Casimir bounds for Fe₆ as a sulfide-bridged prismane

Sites 1, 3, 5 are Fe²⁺ (s = 2); sites 2, 4, 6 are Fe³⁺ (s = 5/2). H = Σ J Sᵢ·Sⱼ over 12 bonds (model values, cm⁻¹):
J = 250 on 2–4, 2–6, 4–6
J = 200 on 1–2, 1–6, 2–3, 3–4, 4–5, 5–6
J = 100 on 1–3, 1–5, 3–5
Bound E₀, the lowest of its 27,000 energies, by splitting H into solvable pieces.

Bounds, including those in the coupled state's steps, are rounded outwards (lower ones down, upper ones up). Gaps, the slack and its shares come from the printed numbers.

If H is a sum of pieces, E₀ is at least the sum of their lowest eigenvalues. S(A) sums the spins on the sites A, so S(A)² = Σ s(s+1) + 2Σ Sᵢ·Sⱼ. Two such spins of sizes a and b, coupled to c (written a ⊗ b → c), have S(A)·S(B) = [c(c+1) − a(a+1) − b(b+1)]/2. Images are under the 6 symmetries generated by (2 6)(3 5) and (1 3)(4 6).

Minimizing each bond, E₀ ≥ −6×200×2×(5/2 + 1) − 3×100×2×(2 + 1) − 3×250×(5/2)×(5/2 + 1) = −16762.5. That would need S₂·S(1,3,4,6) = −2×7 − 2×8.75 = −31.5, below its minimum −25.

A star is a site with some of its neighbours. A linear program shares the couplings among stars:
  50 S₁·S(2,3,5,6) ≥ −50×2×(9 + 1) = −1000; likewise S₃·S(1,2,4,5) and S₅·S(1,3,4,6)
  125 S₂·S(1,3,4,6) ≥ −125×(5/2)×(9 + 1) = −3125; likewise S₄·S(2,3,5,6) and S₆·S(1,2,4,5)
  25 S₁·S(2,6) ≥ −25×2×(5 + 1) = −300; likewise S₃·S(2,4) and S₅·S(4,6)
Pairs in several pieces get their full J: 125 + 50 + 25 = 200 on 1–2; 2×50 = 100 on 1–3; 2×125 = 250 on 2–4 (and pairs equivalent by symmetry). So E₀ ≥ −3×1000 − 3×3125 − 3×300 = −13275. No weights do better: ⟨Sᵢ·Sⱼ⟩ = −6 on 1–2, 1–6, 2–3, 3–4, 4–5, 5–6; −4 on 1–3, 1–5, 3–5; −6.5 on 2–4, 2–6, 4–6 obeys all such inequalities at this energy. But it makes S(1,2,6)² = 23.5 + 2×(−2×6 − 6.5) = −13.5, below its minimum 0.

Adding triangles:
  50 S(1,2,3)² ≥ 50×(1/2)×(3/2) = 37.5; likewise S(1,5,6)² and S(3,4,5)²
  50 S(1,2,6)² ≥ 0; likewise S(2,3,4)² and S(4,5,6)²
  75 S(2,4,6)² ≥ 75×(1/2)×(3/2) = 56.25
Pairs in several pieces get their full J: 2×100 = 200 on 1–2; 150 + 100 = 250 on 2–4 (and pairs equivalent by symmetry). Subtract the squares' s(s+1) terms, 450×6 + 675×8.75 = 8606.25. So E₀ ≥ 3×37.5 + 56.25 − 8606.25 = −8437.5. Bicliques such as S(1,4)·S(2,3,5,6) gain nothing.

S(A)², S(B)² and S(A)·S(B) commute, so mixed pieces are solvable too, bonded or not:
  19.5 S(1…6)² ≥ 19.5×(1/2)×(3/2) = 14.625
  75 S₂·S(1,3,4,6) + 19 S(1,3,4,6)² is least at 5/2 ⊗ 4 → 3/2: 75×(−12.5) + 19×20 = −557.5 [3 images]
  11.5 S(1,2)·S(3,6) + 12.5 S(1,2)² − 28.75 S(3,6)² is least at 5/2 ⊗ 9/2 → 2: 11.5×(−13.75) + 12.5×8.75 − 28.75×24.75 = −760.3125 [6 images]
Pairs in several pieces get their full J: 75 + 39 + 38 + 25 + 2×11.5 = 200 on 1–2; 39 + 38 + 2×11.5 = 100 on 1–3; 39 + 2×38 − 2×57.5 = 0 on 1–4; 2×75 + 39 + 38 + 2×11.5 = 250 on 2–4 (and pairs equivalent by symmetry). Subtract the squares' s(s+1) terms, 75×6 + 75×8.75 = 1106.25. So E₀ ≥ 14.625 − 3×557.5 − 6×760.3125 − 1106.25 = −7326.

Any state's mean energy bounds E₀ from above. A collinear state with 2, 5 down frustrates 1–3, 1–6, 3–4, 4–6 and gives −2×1562.5 − 4×1000 − 2×400 + 400 + 2×1000 + 1562.5 = −3962.5. In a coupled state Sᵢ acts as gᵢS(A) (projection theorem), with g = 1 at first. Joining A to B adds the energy K times the product S(A)·S(B), where K = Σ J gᵢgⱼ over the bonds between them:
  Align S(1,4) to 9/2: g = 4/9 for s = 2 and 5/9 for s = 5/2.
  Align S(2,5) to 9/2: g = 4/9 for s = 2 and 5/9 for s = 5/2.
  Align S(3,6) to 9/2: g = 4/9 for s = 2 and 5/9 for s = 5/2.
  S(1,4) with S(2,5), 9/2 ⊗ 9/2 → 5: product (30 − 24.75 − 24.75)/2 = −9.75, K = 2×200×(4/9)×(5/9) + 100×(4/9)×(4/9) + 250×(5/9)×(5/9) = 15850/81, energy < −1907.87; g scales by 1/2 and 1/2.
  S(1,2,4,5) with S(3,6), 5 ⊗ 9/2 → 1/2: product (0.75 − 30 − 24.75)/2 = −27, K = 2×100×(2/9)×(4/9) + 2×200×(2/9)×(5/9) + 2×200×(5/18)×(4/9) + 2×250×(5/18)×(5/9) = 15850/81, energy −15850/3.
So E₀ ≤ −1907.87 − 15850/3 < −7191.2, with S = 1/2.

method | certified E₀ | relative gap to −7200.7
12 bonds | ≥ −16762.5 | 133%
+ 66 stars | ≥ −13275.0 | 84%
+ 8 triangles | ≥ −8437.5 | 17%
+ 30 bicliques | ≥ −8437.5 | 17%
10 pieces as above | ≥ −7326.0 | 1.7%
best mixed pieces found (<0.1 s) | ≥ −7321.1 | 1.7%
SDP, ⟨O†O⟩ ≥ 0 for O linear in the spins (4 moments, <0.1 s) | ≥ −8528.7 | 18%
SDP, O quadratic (30 moments, <0.1 s) | ≥ −7270.1 | 0.96%
collinear | ≤ −3962.5 | 45%
coupled | ≤ −7191.2 | 0.13%
diagonalization (blocks ≤ 416, 0.2 s) | −7200.8 to −7200.7 | 0

Uncertified ⟨Sᵢ·Sⱼ⟩, averaged over images, in one of the degenerate ground states (coupled state in brackets): −3.07 (−3.02) on 1–2, −2.34 (−2.42) on 1–3, −3.76 (−3.78) on 2–4. The last split's slack, −7200.7 + 7326 = 125.3, divides among its pieces by how far their means in that state (from unrounded correlations) exceed their minima:
piece | mean | minimum | share with images
11.5 S(1,2)·S(3,6) + 12.5 S(1,2)² − 28.75 S(3,6)² | −743.46 | −760.3125 | 81%
75 S₂·S(1,3,4,6) + 19 S(1,3,4,6)² | −549.5 | −557.5 | 19%
19.5 S(1…6)² | 14.625 | 14.625 | 0%

Diagonalization finds S = 1/2 for the ground state. It puts other total spins, led by 3/2, above −6943.1, so at least 257.6 cm⁻¹ higher.